Truncating the repulsion without losing the lower bound

Example 1: formaldoxime, in 6-31G

Formaldoxime (CH₃NO, SMILES C=NO). Its nuclei are fixed at these points, in Å:
C −0.162 −1.142 0
N 0.493 −0.07 0
O −0.255 1.099 0
H4 −1.247 −1.199 0
H5 0.41 −2.053 0
H6 0.401 1.81 0
We keep 18 electrons in 30 localized RHF/6-31G orbitals, and freeze 6 core electrons. Filled in Hartree–Fock: 1 = σ(C–N), 2 = πz(C–N), 3 = σ(C–H4), 4 = σ(C–H5), 5 = sp(N), 6 = σ(N–O), 7 = sp(O), 8 = pz(O), 9 = σ(O–H6). Empty: 10 = σ*(C–N), 11 = πz*(C–N), 12 = σ*(C–H4), 13 = σ*(C–H5), 14 = σ*(N–O), 15 = σ*(O–H6). Outer (empty, and beyond the valence shells): 16–19 = s, px, py, pz on C; 20–23 = s, px, py, pz on N; 24–27 = s, px, py, pz on O; 28 = s on H4; 29 = s on H5; 30 = s on H6.

H is the Hamiltonian in these orbitals, defined by its integrals rounded to doubles, and E₀ is its lowest singlet energy, in this finite basis and not the continuum. Energies are in millihartree, measured from the Hartree–Fock energy, rounded to −168.76079 hartree. Hartree–Fock means the solution that our iterations reach, which need not be the lowest. Bounds are proved, rounding errors included, and other numbers are only computed. The bounds are rounded outwards, and the windows between them come from the printed numbers. A solve can stop short of its optimum, usually by under 0.1 millihartree, so two solves of the same program can differ slightly.

A lower bound comes from a semidefinite program that writes H minus the bound as a sum of squares, plus terms that vanish at this electron number and spin. The P, Q and G conditions supply the squares O†O in which O is a sum of terms a_p a_q (P), of terms a†_p a†_q (Q), or of terms a†_p a_q and a constant (G). The T2′ condition supplies (C + u)†(C + u) + (C + v)(C + v)†, whose three-body parts cancel. Here C is a sum of cubic terms a†_p a_q a_r, and u and v are sums of single annihilators. We use the doublet part of T2′, in which C has spin ½ and is a sum of terms E_pq a_r, where E_pq = a†_p↑ a_q↑ + a†_p↓ a_q↓. The dual program minimizes the energy over one- and two-electron density matrices that give the vanishing terms a zero mean and no allowed square a negative one. No real state need have these relaxed density matrices.

An upper bound comes from a trial state, for which we try two or more choices of orbitals and starting point, suggested by a rough solve with T2′, and keep the most promising. Apart from the bound, we compute the state's second-order perturbation correction, from a random sample of its terms if there are too many to sum.

A selected-CI trial state of about 1 million determinants in localized orbitals gives E₀ ≤ −351.2, and second-order perturbation theory would lower its energy by 4.8. P, Q and G give E₀ ≥ −455.1, so the window between the bounds is 103.9 wide. Adding T2′ gives E₀ ≥ −359.3, a window of 8.1.

Large calculations often approximate the integrals by a few factors, but simply dropping the rest could move the energy either way. Here is a truncation that can only lower it. As a matrix on the 30·31/2 = 465 pairs of orbitals, (pq|rs) is positive semidefinite, so it is a sum of products L_pq L_rs, with symmetric factors L. Let L̂ = Σ L_pq a†_p a_q, summed over spin. Each factor contributes ½L̂² to H, less a one-electron term that cancels the self-repulsion. We keep every one-electron term. But for all except the first k factors we replace ½L̂² by its tangent ℓL̂ − ½ℓ², which lowers H by the square ½(L̂ − ℓ)². We then bound what is left with P, Q, G and T2′.

With ℓ equal to the trial state's mean of L̂, the loss is, to first order, half the sum of the dropped factors' variances, unless the truncation brings another state down. Any orthogonal mixing of the factors gives the same integrals, so we compare four ways to choose them. For each we show some factors, with their largest elements L_pq in √hartree, and then truncate further and further.

Eigenvectors. Diagonalize the matrix (pq|rs) on ordered pairs, and take the largest eigenvalues first.
factor | largest elements | Σ L_pq² | variance in the trial state
1 | 0.75 at 14,14: σ*(N–O), σ*(N–O); 0.73 at 6,6; 0.71 at 1,1 | 10000 | 130
2 | 0.51 at 9,9: σ(O–H6), σ(O–H6); 0.50 at 7,7; 0.48 at 8,8 | 3900 | 410
3 | 0.46 at 5,5: sp(N), sp(N); −0.33 at 3,3; −0.33 at 11,2 | 2400 | 470
5 | 0.35 at 28,28: outer s(H4), outer s(H4); −0.33 at 4,4; 0.32 at 3,3 | 1200 | 270
13 | 0.16 at 15,9: σ*(O–H6), σ(O–H6); −0.15 at 7,7; 0.14 at 9,9 | 400 | 160
32 | 0.13 at 6,6: σ(N–O), σ(N–O); 0.08 at 14,14; −0.07 at 8,8 | 130 | 51
48 | 0.07 at 25,8: outer px(O), pz(O); −0.05 at 27,7; 0.05 at 23,22 | 66 | 35
Keeping the first k:
k | largest error in an integral | half the dropped variance in Hartree–Fock | in the trial state | E₀ ≥ | loss
202 | 0.0043 | 0.13 | 0.13 | −359.4 | 0.1
136 | 0.48 | 3.8 | 3.8 | −363.1 | 3.8
105 | 1.8 | 19 | 19 | −378.1 | 18.8
62 | 11 | 96 | 98 | −457.4 | 98.1
52 | 12 | 170 | 170 | −528.0 | 168.7
32 | 23 | 600 | 600 | −970.1 | 610.8

Pivoted Cholesky. Each factor removes the largest remaining diagonal element (pq|pq).
factor | largest elements | Σ L_pq² | variance in the trial state
1 | 0.95 at 7,7: sp(O), sp(O); 0.75 at 8,8; 0.66 at 25,25 | 6300 | 270
2 | 0.86 at 1,1: σ(C–N), σ(C–N); 0.74 at 10,10; 0.56 at 2,2 | 5100 | 260
3 | 0.70 at 4,4: σ(C–H5), σ(C–H5); 0.62 at 13,13; 0.51 at 29,29 | 2200 | 190
5 | 0.65 at 5,5: sp(N), sp(N); 0.35 at 21,21; 0.30 at 22,22 | 1500 | 210
7 | 0.47 at 6,6: σ(N–O), σ(N–O); 0.33 at 14,14; 0.13 at 8,8 | 720 | 130
35 | 0.17 at 8,6: pz(O), σ(N–O); −0.13 at 14,8; −0.10 at 27,26 | 150 | 43
58 | 0.11 at 14,1: σ*(N–O), σ(C–N); −0.10 at 14,10; 0.08 at 6,1 | 130 | 56
Keeping the first k:
k | largest error in an integral | half the dropped variance in Hartree–Fock | in the trial state | E₀ ≥ | loss
202 | 0.015 | 0.44 | 0.44 | −359.8 | 0.5
136 | 0.67 | 13 | 13 | −372.5 | 13.2
105 | 2.4 | 60 | 59 | −418.9 | 59.6
62 | 12 | 320 | 310 | −676.4 | 317.1
52 | 17 | 510 | 490 | −861.4 | 502.1

Fluctuations in Hartree–Fock. Mix the factors so that their covariance matrix in Hartree–Fock is diagonal, and take the largest variance first. To break ties, we first add 10⁻⁴ times their overlap matrix Σ L_pq L′_pq.
factor | largest elements | Σ L_pq² | variance in the trial state
1 | 0.53 at 7,7: sp(O), sp(O); 0.49 at 8,8; 0.39 at 9,9 | 2700 | 670
2 | 0.46 at 14,14: σ*(N–O), σ*(N–O); 0.44 at 5,5; 0.38 at 6,6 | 2500 | 560
3 | 0.54 at 10,10: σ*(C–N), σ*(C–N); 0.52 at 1,1; 0.42 at 11,11 | 2700 | 440
5 | 0.42 at 30,30: outer s(H6), outer s(H6); 0.40 at 15,15; 0.34 at 9,9 | 1200 | 260
31 | 0.15 at 7,7: sp(O), sp(O); −0.09 at 26,6; 0.08 at 8,8 | 160 | 53
43 | 0.05 at 11,10: πz*(C–N), σ*(C–N); 0.05 at 2,1; −0.05 at 19,10 | 79 | 27
60 | 0.11 at 3,3: σ(C–H4), σ(C–H4); −0.08 at 4,4; 0.07 at 12,12 | 69 | 6.3
Keeping the first k:
k | largest error in an integral | half the dropped variance in Hartree–Fock | in the trial state | E₀ ≥ | loss
202 | 0.32 | under 0.001 | 0.078 | −359.4 | 0.1
136 | 10 | 0.056 | 1.4 | −360.8 | 1.5
105 | 28 | 0.76 | 3.3 | −362.9 | 3.6
62 | 270 | 27 | 36 | −396.5 | 37.2
52 | 280 | 65 | 76 | −437.5 | 78.2
32 | 380 | 350 | 370 | −746.9 | 387.6

Fluctuations in the trial state. Do the same with their covariance in the trial state.
factor | largest elements | Σ L_pq² | variance in the trial state
1 | 0.54 at 7,7: sp(O), sp(O); 0.51 at 8,8; 0.40 at 9,9 | 2800 | 670
2 | 0.46 at 5,5: sp(N), sp(N); 0.43 at 14,14; −0.35 at 10,1 | 2400 | 560
3 | 0.52 at 10,10: σ*(C–N), σ*(C–N); 0.51 at 1,1; 0.40 at 11,11 | 2500 | 440
5 | 0.42 at 30,30: outer s(H6), outer s(H6); 0.40 at 15,15; 0.33 at 9,9 | 1100 | 260
27 | 0.08 at 11,5: πz*(C–N), sp(N); −0.07 at 5,2; 0.06 at 8,7 | 130 | 59
29 | 0.12 at 9,9: σ(O–H6), σ(O–H6); 0.08 at 26,7; 0.05 at 25,6 | 130 | 56
43 | 0.06 at 27,26: outer pz(O), outer py(O); −0.06 at 8,6; −0.05 at 11,10 | 90 | 27
Keeping the first k:
k | largest error in an integral | half the dropped variance in Hartree–Fock | in the trial state | E₀ ≥ | loss
202 | 0.13 | 0.0064 | 0.017 | −359.3 | within rounding
136 | 4.1 | 0.24 | 0.51 | −359.8 | 0.5
105 | 29 | 1.2 | 2.5 | −361.9 | 2.6
62 | 260 | 28 | 35 | −395.8 | 36.5
52 | 280 | 65 | 75 | −436.9 | 77.6
32 | 380 | 350 | 370 | −744.6 | 385.3

The point ℓ can matter too. Any other choice adds ½ Σ (⟨L̂⟩ − ℓ)² to the first-order loss. Keeping 136 eigenvectors:
ℓ for each factor | that addition, in the trial state | E₀ ≥ | loss
its mean in the trial state | 0 | −363.1 | 3.8
its mean in Hartree–Fock | 0.0012 | −363.1 | 3.8
0 | 0.23 | −363.4 | 4.1

Among these tries, the fewest factors that still beat P, Q and G on the whole H are 52 for Hartree–Fock fluctuations, 52 for trial-state fluctuations, 105 for eigenvectors and 105 for Cholesky factors.

Example 2: fulminic acid, in 6-31G

The definitions and methods carry over from above, with every symbol now referring to this example.

Fulminic acid (CHNO, SMILES C#[N+][O-]). Its nuclei are fixed at these points, in Å:
C 0 0 1.167
N 0 0 0.014
O 0 0 −1.164
H 0 0 2.209
We keep 16 electrons in 26 localized RHF/6-31G orbitals, and freeze 6 core electrons. Filled in Hartree–Fock: 1 = σ(C–N), 2 = πx(C–N), 3 = πy(C–N), 4 = σ(C–H), 5 = σ(N–O), 6 = s(O), 7 = px(O), 8 = py(O). Empty: 9 = σ*(C–N), 10 = πx*(C–N–O), 11 = πy*(C–N–O), 12 = σ*(C–H), 13 = σ*(N–O). Outer (empty, and beyond the valence shells): 14–17 = s, px, py, pz on C; 18–21 = s, px, py, pz on N; 22–25 = s, px, py, pz on O; 26 = s on H.

Energies are in millihartree, measured from the Hartree–Fock energy, rounded to −167.53621 hartree.

A selected-CI trial state of about 1 million determinants in localized orbitals gives E₀ ≤ −359.1, and second-order perturbation theory would lower its energy by 2.3. P, Q and G give E₀ ≥ −452.6, so the window between the bounds is 93.5 wide. Adding T2′ gives E₀ ≥ −365.2, a window of 6.1.

Eigenvectors.
factor | largest elements | Σ L_pq² | variance in the trial state
1 | 0.79 at 5,5: σ(N–O), σ(N–O); 0.78 at 13,13; 0.73 at 1,1 | 9800 | 140
2 | 0.53 at 6,6: s(O), s(O); −0.46 at 4,4; −0.44 at 12,12 | 3700 | 460
3 | 0.37 at 12,12: σ*(C–H), σ*(C–H); 0.37 at 4,4; 0.29 at 10,2 | 2100 | 520
5 | 0.20 at 23,7: outer px(O), px(O); 0.20 at 24,8; 0.18 at 21,21 | 830 | 300
14 | 0.19 at 1,1: σ(C–N), σ(C–N); −0.13 at 13,5; −0.12 at 12,4 | 350 | 140
47 | 0.06 at 24,7: outer py(O), px(O); 0.06 at 23,8; −0.05 at 15,3 | 48 | 26
50 | 0.05 at 25,7: outer pz(O), px(O); −0.05 at 17,15; 0.05 at 25,23 | 47 | 20
Keeping the first k:
k | largest error in an integral | half the dropped variance in Hartree–Fock | in the trial state | E₀ ≥ | loss
161 | 0.0034 | 0.065 | 0.064 | −365.2 | within rounding
119 | 0.29 | 2.2 | 2.3 | −367.4 | 2.2
90 | 1.9 | 14 | 14 | −379.3 | 14.1
61 | 6.2 | 57 | 59 | −424.3 | 59.1
45 | 14 | 170 | 170 | −538.7 | 173.5
24 | 41 | 640 | 640 | −1022.1 | 656.9

Pivoted Cholesky.
factor | largest elements | Σ L_pq² | variance in the trial state
1 | 0.95 at 5,5: σ(N–O), σ(N–O); 0.86 at 13,13; 0.64 at 7,7 | 7300 | 240
2 | 0.80 at 4,4: σ(C–H), σ(C–H); 0.76 at 12,12; 0.53 at 26,26 | 3800 | 210
3 | 0.72 at 6,6: s(O), s(O); 0.45 at 22,22; 0.44 at 7,7 | 2300 | 330
5 | 0.42 at 26,26: outer s(H), outer s(H); −0.26 at 12,4; 0.15 at 12,12 | 540 | 140
7 | 0.34 at 7,6: px(O), s(O); 0.25 at 23,22; 0.15 at 10,6 | 520 | 92
29 | 0.18 at 8,7: py(O), px(O); 0.14 at 24,23; 0.06 at 11,7 | 130 | 26
40 | 0.14 at 13,13: σ*(N–O), σ*(N–O); −0.05 at 25,5; 0.05 at 25,13 | 57 | 18
Keeping the first k:
k | largest error in an integral | half the dropped variance in Hartree–Fock | in the trial state | E₀ ≥ | loss
161 | 0.010 | 0.21 | 0.21 | −365.4 | 0.2
119 | 0.59 | 6.1 | 6.2 | −371.4 | 6.2
90 | 2.5 | 36 | 36 | −401.6 | 36.4
61 | 9.4 | 210 | 210 | −579.0 | 213.8
45 | 15 | 490 | 480 | −850.1 | 484.9

Fluctuations in Hartree–Fock.
factor | largest elements | Σ L_pq² | variance in the trial state
1 | 0.55 at 6,6: s(O), s(O); 0.44 at 7,7; 0.44 at 8,8 | 2800 | 670
2 | 0.48 at 5,5: σ(N–O), σ(N–O); 0.45 at 13,13; −0.35 at 9,1 | 2600 | 570
3 | 0.58 at 9,9: σ*(C–N), σ*(C–N); 0.53 at 1,1; 0.41 at 10,10 | 2900 | 420
5 | 0.15 at 9,3: σ*(C–N), πy(C–N); 0.15 at 11,1; 0.11 at 11,5 | 340 | 180
9 | 0.16 at 23,6: outer px(O), s(O); 0.15 at 22,7; −0.14 at 7,6 | 300 | 160
15 | 0.33 at 1,1: σ(C–N), σ(C–N); 0.21 at 9,9; 0.16 at 18,18 | 520 | 97
32 | 0.11 at 7,6: px(O), s(O); 0.07 at 23,22; 0.07 at 15,4 | 140 | 46
Keeping the first k:
k | largest error in an integral | half the dropped variance in Hartree–Fock | in the trial state | E₀ ≥ | loss
161 | 0.14 | under 0.001 | 0.050 | −365.2 | within rounding
119 | 7.0 | 0.0039 | 1.2 | −366.4 | 1.2
90 | 27 | 0.27 | 2.9 | −368.3 | 3.1
61 | 270 | 9.8 | 16 | −381.6 | 16.4
45 | 310 | 71 | 81 | −448.3 | 83.1
24 | 400 | 450 | 470 | −856.2 | 491.0

Fluctuations in the trial state.
factor | largest elements | Σ L_pq² | variance in the trial state
1 | 0.50 at 6,6: s(O), s(O); 0.39 at 7,7; 0.39 at 8,8 | 2500 | 680
2 | 0.51 at 5,5: σ(N–O), σ(N–O); 0.51 at 13,13; −0.33 at 9,1 | 2700 | 580
3 | 0.57 at 9,9: σ*(C–N), σ*(C–N); 0.51 at 1,1; 0.39 at 10,10 | 2700 | 420
5 | 0.19 at 5,5: σ(N–O), σ(N–O); −0.19 at 6,6; −0.17 at 13,6 | 410 | 180
7 | 0.12 at 9,3: σ*(C–N), πy(C–N); 0.12 at 11,1; 0.11 at 11,5 | 330 | 180
20 | 0.13 at 25,25: outer pz(O), outer pz(O); 0.09 at 3,3; 0.09 at 2,2 | 190 | 70
31 | 0.08 at 7,6: px(O), s(O); −0.07 at 19,18; 0.06 at 13,10 | 140 | 45
Keeping the first k:
k | largest error in an integral | half the dropped variance in Hartree–Fock | in the trial state | E₀ ≥ | loss
161 | 0.21 | 0.0037 | 0.0095 | −365.2 | within rounding
119 | 3.2 | 0.098 | 0.24 | −365.4 | 0.2
90 | 28 | 0.78 | 1.9 | −367.1 | 1.9
61 | 270 | 10 | 15 | −380.7 | 15.5
45 | 310 | 72 | 80 | −447.1 | 81.9
24 | 400 | 450 | 470 | −852.7 | 487.5

The point ℓ can matter too. Keeping 90 eigenvectors:
ℓ for each factor | that addition, in the trial state | E₀ ≥ | loss
its mean in the trial state | 0 | −379.3 | 14.1
its mean in Hartree–Fock | 0.011 | −379.3 | 14.1
0 | 1.8 | −381.0 | 15.8

Among these tries, the fewest factors that still beat P, Q and G on the whole H are 45 for Hartree–Fock fluctuations, 45 for trial-state fluctuations, 61 for eigenvectors and 90 for Cholesky factors.

Example 3: cyanic acid with its O–C bond stretched to 2.45 Å, in 6-31G

The definitions and methods carry over from above, with every symbol now referring to this example.

Cyanic acid (CHNO, SMILES OC#N), with its O–C bond stretched from 1.28 to 2.45 Å. Its nuclei are fixed at these points, in Å:
O 0.161 −1.786 0
C −0.028 0.657 0
N −0.061 1.798 0
H −0.693 −2.236 0
We keep 16 electrons in 26 localized RHF/6-31G orbitals, and freeze 6 core electrons. Filled in Hartree–Fock: 1 = sp(O), 2 = pz(O), 3 = σ(O–C), 4 = σ(O–H), 5 = σ(C–N), 6 = π(C–N), 7 = πz(C–N), 8 = sp(N). Empty: 9 = σ*(O–C), 10 = σ*(O–H), 11 = σ*(C–N), 12 = π*(C–N), 13 = πz*(C–N). Outer (empty, and beyond the valence shells): 14–17 = s, px, py, pz on O; 18–21 = s, px, py, pz on C; 22–25 = s, px, py, pz on N; 26 = s on H.

Energies are in millihartree, measured from the Hartree–Fock energy, rounded to −167.38945 hartree.

A selected-CI trial state of about 2 million determinants in natural orbitals gives E₀ ≤ −446.5, and second-order perturbation theory would lower its energy by 1.6. P, Q and G give E₀ ≥ −541.1, so the window between the bounds is 94.6 wide. Adding T2′ gives E₀ ≥ −454.0, a window of 7.5.

Eigenvectors.
factor | largest elements | Σ L_pq² | variance in the trial state
1 | 0.70 at 5,5: σ(C–N), σ(C–N); 0.68 at 11,11; 0.64 at 9,9 | 8700 | 120
2 | 0.58 at 1,1: sp(O), sp(O); 0.58 at 2,2; 0.56 at 4,4 | 4600 | 310
3 | 0.36 at 8,8: sp(N), sp(N); −0.35 at 12,6; −0.35 at 13,7 | 2000 | 510
5 | 0.22 at 5,5: σ(C–N), σ(C–N); 0.18 at 4,4; 0.17 at 11,11 | 780 | 220
12 | 0.19 at 1,1: sp(O), sp(O); −0.16 at 10,4; −0.11 at 4,1 | 390 | 160
28 | 0.08 at 6,5: π(C–N), σ(C–N); 0.07 at 20,19; 0.07 at 12,11 | 130 | 49
29 | 0.09 at 7,5: πz(C–N), σ(C–N); 0.08 at 13,8; 0.07 at 13,11 | 130 | 49
Keeping the first k:
k | largest error in an integral | half the dropped variance in Hartree–Fock | in the trial state | E₀ ≥ | loss
155 | 0.0041 | 0.053 | 0.053 | −454.0 | within rounding
124 | 0.050 | 0.75 | 0.76 | −454.7 | 0.7
77 | 2.4 | 23 | 24 | −477.7 | 23.7
58 | 10 | 56 | 57 | −511.7 | 57.7
45 | 18 | 170 | 170 | −623.2 | 169.2
28 | 33 | 530 | 520 | −983.9 | 529.9

Pivoted Cholesky.
factor | largest elements | Σ L_pq² | variance in the trial state
1 | 0.95 at 1,1: sp(O), sp(O); 0.80 at 2,2; 0.65 at 16,16 | 5700 | 250
2 | 0.90 at 5,5: σ(C–N), σ(C–N); 0.79 at 11,11; 0.62 at 7,7 | 5500 | 190
3 | 0.69 at 4,4: σ(O–H), σ(O–H); 0.54 at 10,10; 0.44 at 26,26 | 1600 | 130
5 | 0.43 at 21,21: outer pz(C), outer pz(C); 0.37 at 18,18; 0.33 at 19,19 | 1400 | 220
16 | 0.26 at 23,23: outer px(N), outer px(N); 0.14 at 6,6; 0.12 at 22,22 | 190 | 33
21 | 0.23 at 19,19: outer px(C), outer px(C); 0.10 at 18,18; 0.10 at 12,6 | 120 | 23
42 | 0.14 at 21,19: outer pz(C), outer px(C); 0.08 at 13,6; 0.07 at 12,7 | 81 | 21
Keeping the first k:
k | largest error in an integral | half the dropped variance in Hartree–Fock | in the trial state | E₀ ≥ | loss
155 | 0.013 | 0.16 | 0.16 | −454.1 | 0.1
124 | 0.19 | 2.2 | 2.2 | −456.2 | 2.2
77 | 5.1 | 97 | 94 | −548.0 | 94.0
58 | 11 | 240 | 230 | −690.5 | 236.5
45 | 18 | 430 | 410 | −872.7 | 418.7

Fluctuations in Hartree–Fock.
factor | largest elements | Σ L_pq² | variance in the trial state
1 | 0.36 at 8,8: sp(N), sp(N); −0.32 at 13,7; −0.32 at 12,6 | 2100 | 560
2 | 0.55 at 1,1: sp(O), sp(O); 0.53 at 2,2; 0.40 at 4,4 | 3100 | 590
3 | 0.58 at 11,11: σ*(C–N), σ*(C–N); 0.57 at 5,5; 0.46 at 13,13 | 3000 | 340
5 | 0.24 at 9,1: σ*(O–C), sp(O); 0.19 at 16,14; 0.18 at 3,1 | 510 | 200
10 | 0.28 at 1,1: sp(O), sp(O); −0.20 at 4,4; −0.12 at 10,10 | 420 | 160
29 | 0.07 at 13,9: πz*(C–N), σ*(O–C); 0.07 at 18,13; 0.06 at 11,7 | 110 | 48
33 | 0.12 at 4,4: σ(O–H), σ(O–H); 0.11 at 2,2; 0.08 at 14,14 | 160 | 42
Keeping the first k:
k | largest error in an integral | half the dropped variance in Hartree–Fock | in the trial state | E₀ ≥ | loss
155 | 0.16 | under 0.001 | 0.050 | −454.0 | within rounding
124 | 1.5 | 0.0013 | 0.81 | −454.9 | 0.9
77 | 27 | 0.37 | 4.9 | −459.7 | 5.7
58 | 270 | 5.1 | 14 | −478.7 | 24.7
45 | 320 | 44 | 56 | −583.1 | 129.1
28 | 340 | 310 | 330 | −919.2 | 465.2

Fluctuations in the trial state.
factor | largest elements | Σ L_pq² | variance in the trial state
1 | 0.57 at 1,1: sp(O), sp(O); 0.55 at 2,2; 0.39 at 4,4 | 2800 | 620
2 | 0.46 at 8,8: sp(N), sp(N); −0.35 at 13,7; −0.35 at 12,6 | 2100 | 570
3 | 0.55 at 5,5: σ(C–N), σ(C–N); 0.55 at 11,11; 0.43 at 13,13 | 2700 | 340
5 | 0.25 at 9,1: σ*(O–C), sp(O); 0.19 at 16,14; 0.18 at 3,1 | 480 | 200
17 | 0.17 at 8,8: sp(N), sp(N); 0.16 at 24,24; 0.11 at 22,22 | 390 | 82
20 | 0.22 at 1,1: sp(O), sp(O); 0.16 at 15,15; 0.15 at 4,4 | 300 | 67
41 | 0.16 at 10,10: σ*(O–H), σ*(O–H); 0.15 at 15,15; 0.14 at 1,1 | 400 | 24
Keeping the first k:
k | largest error in an integral | half the dropped variance in Hartree–Fock | in the trial state | E₀ ≥ | loss
155 | 0.12 | 0.0030 | 0.0076 | −454.0 | within rounding
124 | 1.3 | 0.056 | 0.12 | −454.1 | 0.1
77 | 36 | 1.2 | 3.0 | −457.3 | 3.3
58 | 270 | 6.5 | 12 | −484.0 | 30.0
45 | 300 | 47 | 54 | −579.7 | 125.7
28 | 380 | 350 | 320 | −901.0 | 447.0

The point ℓ can matter too. Keeping 77 eigenvectors:
ℓ for each factor | that addition, in the trial state | E₀ ≥ | loss
its mean in the trial state | 0 | −477.7 | 23.7
its mean in Hartree–Fock | 0.077 | −477.9 | 23.9
0 | 2.8 | −480.4 | 26.4

Among these tries, the fewest factors that still beat P, Q and G on the whole H are 58 for eigenvectors, 58 for Hartree–Fock fluctuations, 58 for trial-state fluctuations and 124 for Cholesky factors.